Quantum Max Cut on a graph with 10 vertices and 15 edges

On 10 qubits, hᵢⱼ = (1 − SWAPᵢⱼ)/2 projects on a singlet. Bound the top eigenvalue λ of Σ hᵢⱼ over the 15 edges 1–2, 1–3, 2–3, 2–5, 3–4, 4–5, 4–7, 5–6, 5–7, 6–7, 6–9, 7–8, 8–9, 8–10, 9–10.

Bounds are rounded outwards (lower ones down, upper ones up). Percentages come from the printed bounds, and the share of λ that the matching achieves is rounded down.

Any state's score bounds λ from below. A maximum cut, {1,3,5,7,9,10} | {2,4,6,8}, misses 1–3, 5–7, 9–10, and scores 12/2 as a product state. Singlets on the matching 1–3, 2–5, 4–7, 6–9, 8–10 leave 1/4 on the other edges, and score 5 + 10/4 = 7.5.

From above, a star of d edges has Σh ≤ (d+1)/2, so the positive parts of 2⟨h⟩ − 1 form a fractional matching. Its dual, yᵢ + yⱼ ≥ 1 with y = 1/2 on every vertex, gives λ ≤ (15 + 5)/2 = 10.

Squares of Hermitian operators are nonnegative, and expand by h² = h and {hᵢⱼ, hᵢₖ} = (hᵢⱼ + hᵢₖ − hⱼₖ)/2. Images are under (1 10)(2 8)(3 9)(4 6)(5 7).
  (4 − 2h₁,₂ − h₂,₃ − 3h₂,₅)² = 16 − 8h₁,₂ − 4.5h₂,₃ − 10.5h₂,₅ − h₁,₃ − 3h₁,₅ − 1.5h₃,₅, weight 2, 2 images
  (4 − 2h₁,₃ − h₂,₃ − 3h₃,₄)² = 16 − 8h₁,₃ − 4.5h₂,₃ − 10.5h₃,₄ − h₁,₂ − 3h₁,₄ − 1.5h₂,₄, weight 2, 2 images
  (5 − 3h₃,₄ − 2(h₄,₅ + h₄,₇))² = 25 − 15h₃,₄ − 11(h₄,₅ + h₄,₇) − 3(h₃,₅ + h₃,₇) − 2h₅,₇, weight 3, 2 images
  (3 − 2h₂,₅ − (h₄,₅ + h₅,₆ + h₅,₇))² = 9 − 5h₂,₅ − 3(h₄,₅ + h₅,₆ + h₅,₇) − (h₂,₄ + h₂,₆ + h₂,₇) − 0.5(h₄,₆ + h₄,₇ + h₆,₇), weight 9, 2 images
  (3 − 2(h₁,₂ + h₁,₃ + h₂,₃))² = 9 − 6(h₁,₂ + h₁,₃ + h₂,₃), weight 8, 2 images
The weighted sum is ≥ 0, with constant 2×2×16 + 2×2×16 + 2×3×25 + 2×9×9 + 2×8×9 = 584. Dropping non-edges, each coefficient of −h should reach 66:
  1–2, 8–10: 2×8 + 2×1 + 8×6 = 66
  1–3, 9–10: 2×1 + 2×8 + 8×6 = 66
  2–3, 8–9: 2×2×4.5 + 8×6 = 66
  2–5, 7–8: 2×10.5 + 9×5 = 66
  3–4, 6–9: 2×10.5 + 3×15 = 66
  4–5, 6–7: 3×11 + 9×3 + 9×0.5 = 64.5, short by 1.5 each
  4–7, 5–6: 3×11 + 9×0.5 + 9×3 = 64.5, short by 1.5 each
  5–7: 2×3×2 + 2×9×3 = 66
Since h ≤ 1, λ ≤ (584 + 6)/66 < 8.9394.

Diagonalization certifies 8.19076 ≤ λ ≤ 8.19077. Measured from the lower end, the stars are 22% off and these squares 9.1%. At level k of a hierarchy, a semidefinite program finds the best sum of squares of degree-k polynomials in Paulis or swaps:
  Pauli level 1 (25 moments): λ ≤ 11.1698, 36% off
  swap level 1 (355 moments): λ ≤ 8.3930, 2.5% off
  Pauli level 2 (355 moments, 0.2 s): λ ≤ 8.2658, 0.92% off
  swap level 1 plus products of two edges (1131 moments, 1 s): λ ≤ 8.19077, <0.001% off

Uncertified ⟨h⟩ at swap level 1 (in brackets, the top eigenstate), for one edge of each symmetry class: 0.53 (0.55) on 1–2, 0.46 (0.41) on 1–3, 0.47 (0.45) on 2–3, 0.76 (0.76) on 2–5, 0.80 (0.81) on 3–4, 0.47 (0.46) on 4–5, 0.55 (0.50) on 4–7, 0.33 (0.30) on 5–7. The relaxation puts 4.021 on the 10 pairs within {1…5}, where a total spin ≥ 1/2 allows (5 − 1)(5 + 3)/8 = 4. That constraint with its symmetry images gives 8.3909, closing 1% of the gap.

Total spin 5 scores 0. For each lower total spin S, the top eigenvalue, and its bound from swap level 1 with ⟨hS²⟩ = S(S+1)⟨h⟩ imposed:
  S = 4, irrep [9,1], dimension 10 − 1 = 9: x/2 ≈ 2.809, where x² − 9x + 19 = 0; bound 2.885
  S = 3, irrep [8,2], dimension 45 − 10 = 35: 5.195; bound 5.380
  S = 2, irrep [7,3], dimension 120 − 45 = 75: 6.904; bound 7.161
  S = 1, irrep [6,4], dimension 210 − 120 = 90: 8.059; bound 8.237
  S = 0, irrep [5,5], dimension 252 − 210 = 42: 8.191; bound 8.377
Only S = 0 and 1 have bounds reaching λ.

By the printed squares alone, the matching achieves 7.5/8.9394 ≥ 83.8% of λ.